Lowest level of a quantum-well structure with 500 meV barriers

In this cross-section the outer rectangles reach to infinity. The inner columns are 6, 8 and 6 nm wide, and the inner rows, from the top, 8, 6 and 5 nm high.

  1    2    3   [4]   5
  6   [7]  [8]  [9]  10
[11] [12] [13] [14] [15]
 16  [17]  18  [19]  20
 21   22   23   24   25

Brackets mark the well material, with V = 0 and effective mass m = 0.04. Elsewhere V = 500 meV and m = 0.08. Bound the lowest level E of −∇·c∇ + V in the plane, where c = (38.1/m) meV·nm², and its binding energy below the continuum of the quantum wells. Then bound the probabilities of some well-occupied rectangles.

Bounds, including those on the binding energy and probabilities, are rounded outwards (lower ones down, upper ones up). Gaps, binding energies and the probabilities' ranges come from the printed bounds.

In meV and nm, c = 952.5 in the well and 476.3 outside. Motion along any one column or row costs at least that line's one-dimensional lowest level ε.

line | well widths | ε ≥
column 1, 6, 11, 16, 21 | 6 nm | 97.8
column 2, 7, 12, 17, 22 | 19 nm | 17.9
column 3, 8, 13, 18, 23 | 14 nm | 29.4
column 4, 9, 14, 19, 24 | unbounded | 0
column 5, 10, 15, 20, 25 | 6 nm | 97.8
row 1, 2, 3, 4, 5 | 6 nm | 97.8
row 6, 7, 8, 9, 10 | 20 nm | 16.4
row 11, 12, 13, 14, 15 | unbounded | 0
row 16, 17, 18, 19, 20 | 6 nm and 6 nm | 97.8
row 21, 22, 23, 24, 25 | no well | 500

The outermost lines put the continuum's edge between 97.868 and 97.869. With ε as the potential along the other axis, and the smaller c throughout, the adiabatic bound is E ≥ 25.4 by columns and 22.3 by rows. Hard walls around a 20×14 nm rectangle give E ≤ 952.5×149π²/19600 ≤ 71.5, already a bound state.

Hersch's method gives each shared border its own number p, and adds p∫ψ² over that border to the energy on one side and −p∫ψ² on the other, which changes nothing in total. Each rectangle then separates into intervals with these Robin coefficients at their ends (c∂ψ/∂n + pψ = 0), and E is at least the lowest rectangle's level. The table gives each interval's two coefficients and its ground state, with rounded constants and coordinates measured within the rectangle, and adds up the exact levels, each rounded down.

rectangle | x ends: ground state | y ends: ground state | level ≥
1 | (open, −465): exp(0.976x) | (−40, open): exp(−0.0840y) | 500 − 454.1 − 3.4 = 42.5
2 | (465, 100): sin(0.310x + 0.31) | (−490, open): exp(−1.03y) | 500 + 45.7 − 504.2 = 41.5
3 | (−100, −180): cosh(0.384x − 0.61) | (−430, open): exp(−0.903y) | 500 − 70.1 − 388.3 = 41.6
4 | (180, 465): sin(0.276(6−x) + 0.51) | (−180, open): exp(−0.189y) | 72.5 − 34.1 = 38.4
5 | (−465, open): exp(−0.976x) | (−5, open): exp(−0.0105y) | 500 − 454.1 − 0.1 = 45.8
6 | (open, −400): exp(0.840x) | (−245, 40): cosh(0.515(8−y) + 0.16) | 500 − 336.0 − 126.2 = 37.8
7 | (400, −70): sin(0.125x + 0.29) | (−5, 490): sin(0.155(8−y) + 0.29) | 14.8 + 23.0 = 37.8
8 | (70, 40): cos(0.115x − 0.57) | (15, 430): sin(0.165(8−y) + 0.35) | 12.5 + 25.7 = 38.2
9 | (−40, 410): sin(0.160(6−x) + 0.36) | (−5, 180): sin(0.120(8−y) + 0.57) | 24.3 + 13.7 = 38.0
10 | (−410, open): exp(−0.861x) | (−225, 5): cosh(0.473(8−y) + 0.022) | 500 − 353.0 − 106.6 = 40.4
11 | (open, −185): exp(0.194x) | (355, 245): cos(0.279y − 0.93) | −36.0 + 74.0 = 38.0
12 | (185, −30): sin(0.125x + 0.57) | (195, 5): cos(0.158y − 0.91) | 14.9 + 23.7 = 38.6
13 | (30, 25): cos(0.0833x − 0.36) | (415, −15): sin(0.182y + 0.39) | 6.6 + 31.4 = 38.0
14 | (−25, 175): cos(0.127x + 0.20) | (195, 5): cos(0.158y − 0.91) | 15.3 + 23.7 = 39.0
15 | (−175, open): exp(−0.184x) | (355, 225): cos(0.274y − 0.94) | −32.2 + 71.7 = 39.5
16 | (open, −305): exp(0.640x) | (120, −355): cosh(0.746y + 0.35) | 500 − 195.4 − 265.0 = 39.6
17 | (305, 205): cos(0.262x − 0.88) | (505, −195): sinh(0.169y + 0.33) | 65.4 − 27.3 = 38.1
18 | (−205, −205): cosh(0.454x − 1.8) | (105, −415): cosh(0.872y + 0.26) | 500 − 98.2 − 361.8 = 40.0
19 | (205, 305): cos(0.262x − 0.69) | (505, −195): sinh(0.169y + 0.33) | 65.4 − 27.3 = 38.1
20 | (−305, open): exp(−0.640x) | (115, −355): cosh(0.746y + 0.34) | 500 − 195.4 − 265.0 = 39.6
21 | (open, −450): exp(0.945x) | (open, −120): exp(0.252y) | 500 − 425.2 − 30.3 = 44.5
22 | (450, 455): sin(0.393(6−x) + 0.39) | (open, −505): exp(1.06y) | 500 + 73.5 − 535.5 = 38.0
23 | (−455, −455): cosh(0.956x − 3.8) | (open, −105): exp(0.220y) | 500 − 435.6 − 23.2 = 41.2
24 | (455, 450): sin(0.393x + 0.39) | (open, −505): exp(1.06y) | 500 + 73.5 − 535.5 = 38.0
25 | (−450, open): exp(−0.945x) | (open, −115): exp(0.241y) | 500 − 425.2 − 27.8 = 47.0

Hence E ≥ 37.8, set by rectangles 6 and 7. Subdividing tightens this. Each row below uses the optimal p on its grid for the lower bound, and Rayleigh–Ritz with piecewise biquadratic functions for the upper one. Those end in exponential tails.

parts per inner side | per open side | numbers p | lower | upper | gap/binding | time
1 | 1 | 40 | 38.37 | 45.22 | 12% | 10 ms
2 | 2 | 180 | 39.41 | 40.42 | 1.7% | 40 ms
4 | 4 | 760 | 39.86 | 40.13 | 0.47% | 0.1 s
8 | 8 | 3120 | 40.023 | 40.088 | 0.11% | 0.6 s
16 | 17 | 13284 | 40.067 | 40.084 | 0.029% | 4.2 s

It binds by 57.784 to 57.802 meV (the table divides by the first), where the adiabatic bound allows 72.5 and the certificate 60.1.

Add a potential ±v where the ground state has probability P. As a trial state it gives E(±v) ≤ E ± vP, so with E ≤ 40.084, Hersch's lower bounds on E(+v) and E(−v) confine P.

place | v | E(+v) ≥ | E(−v) ≥ | proved range of P | best trial state
8 | 5 | 41.499 | 38.471 | 28.3% to 32.3% | 30.3%
13 | 5 | 41.064 | 38.932 | 19.6% to 23.1% | 21.3%
9 | 5 | 40.605 | 39.391 | 10.4% to 13.9% | 12.1%
14 | 5 | 40.495 | 39.510 | 8.2% to 11.5% | 9.8%
the barrier | 5 | 40.109 | 39.935 | 0.5% to 3.0% | 1.7%